How many s, p, d and f electrons does Cs²⁰⁺ have?

Cs²⁰⁺ (bromine-like caesium) has 35 electrons and a fixed nucleus, with H = Σᵢ(−½∇ᵢ² − 55/rᵢ) + W (continuum, nonrelativistic, atomic units), where W sums 1/rᵢⱼ over 595 pairs. Let n count the electrons with orbital angular momentum l. Bound ⟨n⟩ in an exact ground state, of energy E.

Bounds are rounded outwards (lower ones down, upper ones up). The gap and percentages come from the printed numbers.

The Hartree–Fock determinant [Ar] 3d¹⁰ 4s² 4p⁵ ²P° gives E ≤ −7387. So for any number t, a lower bound L on H + tn gives, in the ground state, t⟨n⟩ ≥ L − E ≥ L + 7387. Smearing the 35 electrons to Gaussians of width s lowers their repulsion, and their difference from a screening charge (charges q shaped like exp(−r²/a²)) has a positive Coulomb energy. Dropping that square gives Onsager's inequality W ≥ Σᵢu(rᵢ) − D, with u(r) = maxₛ[Σq erf(r/√(a² + s²))/r − 1/(√(2π)s)] and D = ΣΣqq′/√(π(a² + a′²)). That leaves independent electrons, whose lowest levels we add up. At t = 0, (q, a) = (1.7, 0.027), (6, 0.078), (17.1, 0.22), (10.1, 0.54) gives D ≤ 2111.24 (the unrounded sum of self-energies near 42.7, 184, 530, 75.4 and cross terms near 139, 148, 35.8, 496, 125, 334). At a few radii, with one term for each Gaussian and the smeared electron's self-energy last, adding the terms as rounded:

r | best s | u(r) | screened charge 55 − ru
0.02 | 0.020 | 51 + 82 + 87 + 21 − 20 = 221 | 50.6
0.05 | 0.029 | 31.5 + 72.5 + 85.5 + 21.0 − 13.8 = 196.7 | 45.2
0.1 | 0.045 | 16.9 + 53.0 + 80.6 + 20.8 − 8.9 = 162.4 | 38.8
0.2 | 0.074 | 8.5 + 29.7 + 66.4 + 20.0 − 5.4 = 119.2 | 31.2
0.5 | 0.18 | 3.40 + 12.00 + 33.76 + 15.87 − 2.22 = 62.81 | 23.6
1 | 0.40 | 1.70 + 6.00 + 17.07 + 9.74 − 1.00 = 33.51 | 21.5
2 | 0.89 | 0.85 + 3.00 + 8.53 + 5.02 − 0.45 = 16.95 | 21.1

Lower bounds on the filled levels of −½∇² − 55/r + u are 1s² −1297.42, 2s² −219.54, 2p⁶ −209.40, 3s² −62.49, 3p⁶ −58.01, 3d¹⁰ −49.51, 4s² −25.93, 4p⁵ −24.13, so E ≥ −5430.97 − 2111.24 ≥ −7543. That gap, 156 or 2.1% of the upper bound's size, gets divided by t, so t can't be small, while a large t distorts the atom.

The term tn shifts every level of one l by t, so t > 0 bounds the count from below and t < 0 from above. Each time the screening is refitted and the levels are refilled. An l that the determinant leaves empty is only lowered. The table has the best t of a round series, and, if that gives information, a smaller and a larger one.

l | t | L | count
s | 100 | −7052 | ≥ 3.3
s | 200 | −6652 | ≥ 3.6
s | 500 | −6044 | ≥ 2.6
s | −20 | −7730 | ≤ 17.2
s | −50 | −8122 | ≤ 14.7
s | −100 | −9178 | ≤ 18.0
p | 20 | −7287 | ≥ 5.0
p | 50 | −6989 | ≥ 7.9
p | 100 | −6689 | ≥ 6.9
p | −20 | −7908 | ≤ 26.1
p | −50 | −8526 | ≤ 22.8
p | −100 | −10000 | ≤ 26.2
d | 15 | −7393 | ≥ −0.4 (no information)
d | 30 | −7247 | ≥ 4.6
d | 70 | −7182 | ≥ 2.9
d | −20 | −7857 | ≤ 23.5
d | −50 | −8403 | ≤ 20.4
d | −100 | −9636 | ≤ 22.5
f | −15 | −7595 | ≤ 13.9
f | −30 | −7700 | ≤ 10.5
f | −70 | −8343 | ≤ 13.7

With the s levels lowered by 50, (q, a) = (2, 0.029), (7.1, 0.089), (18.3, 0.25), (7, 1.2) gives D ≤ 1897.13 and, per electron, the lower bounds 1s² −1355.94, 2s² −277.17, 2p⁶ −217.18, 3s² −118.77, 4s² −80.04, 5s² −66.20, 3p⁶ −64.39, 6s² −60.01, 7s² −56.81, 3d⁹ −56.13, so H + tn ≥ −6224.47 − 1897.13 ≥ −8122. Compared with t = 0, the filling has 2 more in 5s, 2 more in 6s and 2 more in 7s, with 1 fewer in 3d and 5 fewer in 4p. Hence the s count is ≤ (−8122 + 7387)/(−50) ≤ 14.7.

With the p levels lowered by 50, (q, a) = (1.9, 0.028), (6.8, 0.083), (14.6, 0.24), (11.5, 0.78) gives D ≤ 1809.01 and, per electron, the lower bounds 1s² −1310.07, 2p⁶ −272.25, 2s² −232.23, 3p⁶ −116.95, 4p⁶ −78.08, 3s² −71.16, 5p⁶ −64.82, 3d⁵ −59.35, so H + tn ≥ −6716.27 − 1809.01 ≥ −8526. Compared with t = 0, the filling has 1 more in 4p and 6 more in 5p, with 5 fewer in 3d and 2 fewer in 4s. Hence the p count is ≤ (−8526 + 7387)/(−50) ≤ 22.8.

With the f levels lowered by 30, (q, a) = (1.9, 0.028), (6.2, 0.082), (17.7, 0.23), (9.2, 0.55) gives D ≤ 2127.34 and, per electron, the lower bounds 1s² −1296.65, 2s² −219.07, 2p⁶ −208.94, 3s² −61.99, 3p⁶ −57.50, 3d¹⁰ −49.01, 4f⁷ −46.84, so H + tn ≥ −5572.04 − 2127.34 ≥ −7700. Compared with t = 0, the filling has 7 more in 4f, with 2 fewer in 4s and 5 fewer in 4p. Hence the f count is ≤ (−7700 + 7387)/(−30) ≤ 10.5.

Taking the best rows, and that each count lies between 0 and 35:

l | determinant | certified
s | 2 + 2 + 2 + 2 | 3.6 to 14.7
p | 6 + 6 + 5 | 7.9 to 22.8
d | 10 | 4.6 to 20.4
f | 0 | 0.0 to 10.5

The lower bounds account for 16.1 of the 35 electrons, or 46%. The table shows a positive mean count for s, p and d, and leaves that open for f.